Ground state of 25 particles with the Yukawa repulsion exp(−3r)/r in a hard-walled disc

25 identical classical particles are confined to the disc ρ ≤ 1 in 2 dimensions. Each of the 300 pairs adds v = exp(−3r)/r, with r the straight-line distance. Enclose the lowest energy E₀ over all configurations.

Bounds, including the cost of any other n, are rounded outwards (lower ones down, upper ones up). Gaps come from the printed bounds.

The tangent in r² at r = 1.44 gives v ≥ 0.033803 − 0.011848r² (rounded outwards). All points lie in a ball of squared radius 1, so Σ_pairs r² ≤ 625, and E₀ ≥ 2.7. A regular 25-gon at ρ = 1 has the distances 0.251, 0.497, 0.736, 0.964, 1.176, 1.369, 1.541, 1.689, 1.81, 1.902, 1.965, 1.996. Unrounded, they give v = 1.88, 0.452, 0.149, 0.0577, 0.0250, 0.0120, 0.00637, 0.00374, 0.00242, 0.00175, 0.00140, 0.00126, so E₀ ≤ 64.9.

The best of 600 numerical descents (no symmetry), with its particles grouped by ρ, and with distances and energies from the unrounded positions:
particles | ρ | azimuths φ (°) | nearest r | Σv within
1 | 0 | – | 0.53 | 0
7 | 0.531 | 35 87 138 190 241 293 344 | 0.46 | 4.8239
17 | 1 | 0 21 42 63 85 106 127 148 169 191 212 233 254 275 296 318 339 | 0.366 | 19.1444
Pairs between rows add 2.6857 (1 with 2), 0.8464 (1 with 3), 13.3240 (2 with 3). The total, verified and rounded up, gives E₀ ≤ 40.825.

Let K(x, x′) = Σ_m K_m(ρ, ρ′) cos m(φ − φ′). If each K_m is a positive semidefinite form in a few functions of ρ, then Σ_ij K, with i = j included, is a sum of squares. Subtracting it and sharing the one-body terms among the pairs gives E₀ ≥ 300 min [v − 2K(x, x′) + W(x) + W(x′)] with W = −K(x, x)/24. With functions adapted to the trial configuration above, a semidefinite program picks K at sampled positions, and the minimum is then bounded rigorously on small cells that cover all positions. Its dual, the relaxed optimum, is a pair distribution that no configuration need have. The table gives its (uncertified) particle count and mean ρ in zones cut midway between the rows above. Gaps are relative to 25a|v′(a)| = 47.8, with a = 0.366 the median nearest distance.
functions for m = 0, 1, … | relaxed optimum | lower bound | gap | seconds
3 2 2 1 1 | 1.05 at 0.2, 1.31 at 0.39, 22.64 at 1 | 22.1 | 39% | 4.5
4 3 2 2 2 1 1 1 | 0.54 at 0.2, 4.72 at 0.44, 19.74 at 1 | 34.40 | 13% | 5.3
6 5 4 3 3 3 2 2 1 1 1 1 | 1 at ≈0, 6.37 at 0.52, 17.63 at 1 | 39.867 | 2.0% | 8.4
8 6 6 5 5 5 4 4 3 3 3 2 2 1 1 1 1 1 | 1 at ≈0, 7 at 0.53, 17 at 1 | 40.793 | 0.067% | 9.7
10 9 8 8 7 7 6 6 6 5 5 4 4 4 3 3 2 2 2 2 1 1 1 1 1 | 1 at ≈0, 7 at 0.53, 17 at 1 | 40.795 | 0.063% | 16

A harmonic costs nothing on a thin ring where its own sum vanishes. On the trial's largest row, the unrounded angles give Σ_ij cos m(φ − φ′) = 0, 0, 2×10⁻⁵, 2×10⁻⁷, 0, 2×10⁻⁹, 0.01, 0, 0, 0.02, 5×10⁻⁹, 0, 1×10⁻⁶, 0.0003 for m = 1 to 14. Most of the best kernel's gap of 0.030 is lost in passing from sampled positions to whole cells.

The number n of particles with ρ < 0.25 is 1 in the trial and 1 in the best kernel's relaxed optimum. Once n is fixed, pairs with two, one or no particles there can have separate minima. For n = 1 a new kernel gives 24 × 0.136751 + 276 × 0.135915 ≥ 40.794. One more kernel is made for n = 0 and one for n = 2 to 25 together (38 s in all), and each n takes the best bound from any kernel, the earlier ones included:
n | E, at least
0 | 41.233
1 | 40.795
2 | 41.152
3 | 41.563
4 to 25 | 41.988
Every ground state thus has n = 1, and any other n costs at least 0.32 more. In all, 40.795 ≤ E₀ ≤ 40.825, a gap of 0.063% against the tangent's 80%.